Local-energy lower bounds in the M = 0⁺ sector of charges −2, −3, +6 with masses 3, 1, 6 in a plane

Particles 1, 2 and 3 have charges −2, −3, +6 and masses 3, 1, 6, and move in a continuous plane, with 1/r potentials. With ħ = 1,
H = p₁²/6 + p₂²/2 + p₃²/12 − 12/r₁ − 18/r₂ + 6/r₁₂,
where r₁ and r₂ are measured from particle 3 and p₃ = −p₁ − p₂.
The M = 0⁺ sector has angular momentum 0 and even parity under reflection. Its continuum starts at E∞ = −576, the 1s energy of the pair (1, 3), whose reduced mass is 2. Bound the bottom E₁ of its spectrum from below without knowing any higher level, with gaps relative to the binding energy B = E∞ − E₁.

Bounds and the final range are rounded outwards (lower ends down, upper ends up). Gaps come from the printed numbers.

Barta's inequality. Take φ = exp(−S), which needn't be normalizable. Writing ψ = φf gives ⟨H⟩ = ∫ |φ|² Σᵢ|∇ᵢf|²/(2mᵢ) + ⟨Hφ/φ⟩, so E₁ is at least the infimum of the local energy Hφ/φ = V + Σᵢ(ΔᵢS − |∇ᵢS|²)/(2mᵢ). The poles of the potential V cancel if S's slope in each distance is exactly that pair's reduced mass times its attraction, divided by ½ (in a plane), here 2 × 12/0.5, (6/7) × 18/0.5 and −0.75 × 6/0.5. That gives S₀ = 48r₁ + (216/7)r₂ − 9r₁₂ and, with θᵢ the angle at particle i,
Hφ/φ = −8298/7 + 144 cos θ₁ + (1944/7) cos θ₂ − (1728/7) cos θ₃.
This is least on a straight line, since a stationary triangle would need all three cosines' coefficients to share a strict sign. With particle 1, 2 or 3 in the middle it is −9090/7, −1566 or −3618/7, so E₁ ≥ −1566. Dropping the repulsion and p₃² gives −1512, which is better. From above, 126 Hylleraas terms give E₁ ≤ −894.43, which sets the scale B ≈ 318.4.

Cubic corrections. Take S = S₀ + P/(ℓ² + r₁² + r₂²) with ℓ = 0.06, where the cubic P leaves those slopes unchanged wherever two particles meet. Hφ/φ is concave in P, so the best P solves a convex problem. Its terms were dropped one at a time, always the one least missed on a sample of triangles. The table admits them in the reverse order, and gives the best bound so far:
term added | E₁ ≥ | gap/B
r₁₂² | −1566 | 2.1
r₁(r₂² − r₁₂²) | −1345 | 1.4
r₂³ | −1233 | 1.1
r₁³ | −1209 | 0.99
r₁₂³ | −1188 | 0.92
r₂(r₁² − r₁₂²) | −1169 | 0.86
[r₁r₂(r₁ + r₂ − r₁₂) + r₁₂(r₁² + r₂²)/2] | −1133 | 0.75
r₁² | −1126 | 0.73
r₂² | −1124 | 0.72
r₁₂(r₁² − r₂²) | −1121 | 0.71
With all the terms, ℓ = 0.005 gives −1286, ℓ = 0.01 gives −1238, ℓ = 0.03 gives −1155 and ℓ = 0.2 gives −1192.

Certificates. Clearing denominators turns Hφ/φ − E into a polynomial of degree 11, and its Bernstein coefficients are checked to be nonnegative on boxes of size and shape that cover all triangles, however large. With P's coefficients rounded, which can cost a little,
P = 0.3r₁₂² − 8.8r₁(r₂² − r₁₂²) proves E₁ ≥ −1346;
P = 0.54r₁₂² − 6.2r₂³ − 4.8r₁(r₂² − r₁₂²) proves E₁ ≥ −1236;
P = 0.68r₁₂² − 18.8r₁³ − 13.6r₂³ − 7.48r₁₂³ − 10.3r₁(r₂² − r₁₂²) − 9.47r₂(r₁² − r₁₂²) + 11.5[r₁r₂(r₁ + r₂ − r₁₂) + r₁₂(r₁² + r₂²)/2] proves E₁ ≥ −1134. On a few triangles, the local energy of S₀ compares as follows with that for the last P, whose three parts use the unrounded slopes:
r₁, r₂, r₁₂ | Hφ/φ for S₀ | S's three slopes | V | terms linear in S | quadratic term | Hφ/φ
0.02, 0.04, 0.02 | −1299 | 45.4, 22.4, −1.16 | −750.00 | 849.50 | −968.25 | −868.75
0.02, 0.04, 0.04 | −968 | 45.3, 22.3, 3.07 | −900 | 793 | −923 | −1030
0.04, 0.02, 0.02 | −1566 | 36.0, 29.7, −1.04 | −900.0 | 1111.6 | −1033.1 | −821.5
0.04, 0.06, 0.08 | −782 | 41.4, 19.2, 5.13 | −525 | 269 | −763 | −1019
0.04, 0.2, 0.2 | −924 | 49.5, 15.4, 0.823 | −360 | 336 | −777 | −801
0.08, 0.1, 0.02 | −1299 | 40.2, 22.5, −4.43 | −30 | 145 | −821 | −706
0.1, 0.04, 0.08 | −1299 | 26.5, 31.5, 4.90 | −495 | 540 | −852 | −807
0.12, 0.16, 0.2 | −877 | 39.3, 19.5, 2.10 | −183 | 66 | −660 | −777

What holds the cubic bound down at ℓ = 0.06. The dual optimum (uncertified) is a distribution over the triangles where Hφ/φ is least. Each row merges nearby triangles and shows the heaviest:
weight | r₁, r₂, r₁₂
41% | 0.0336, 0.0353, 0.0614
18% | 0.0136, 0.0136, ≈ 0 (flat)
13% | infinitely large, as 1.00 : 1.00 : ≈ 0 (flat)
10% | ≈ 0, 0.0313, 0.0313 (flat)
7% | 0.0015, 0.0305, 0.0290 (flat)
6% | 0.0286, ≈ 0, 0.0286 (flat)
5% | all others

Higher degrees. Take S = S₀ + P/(ℓ² + r₁² + r₂²)ⁿ, with P of degree 2n + 1 and ℓ from a coarse scan:
n | coefficients | ℓ | E₁ ≥ | gap/B | seconds
1 | 10 | 0.06 | −1121 | 0.71 | 1
2 | 40 | 0.04 | −936.2 | 0.13 | 5
3 | 98 | 0.03 | −903.03 | 0.027 | 30
So −903.03 ≤ E₁ ≤ −894.43. The binding energy lies between 318.43 and 327.03.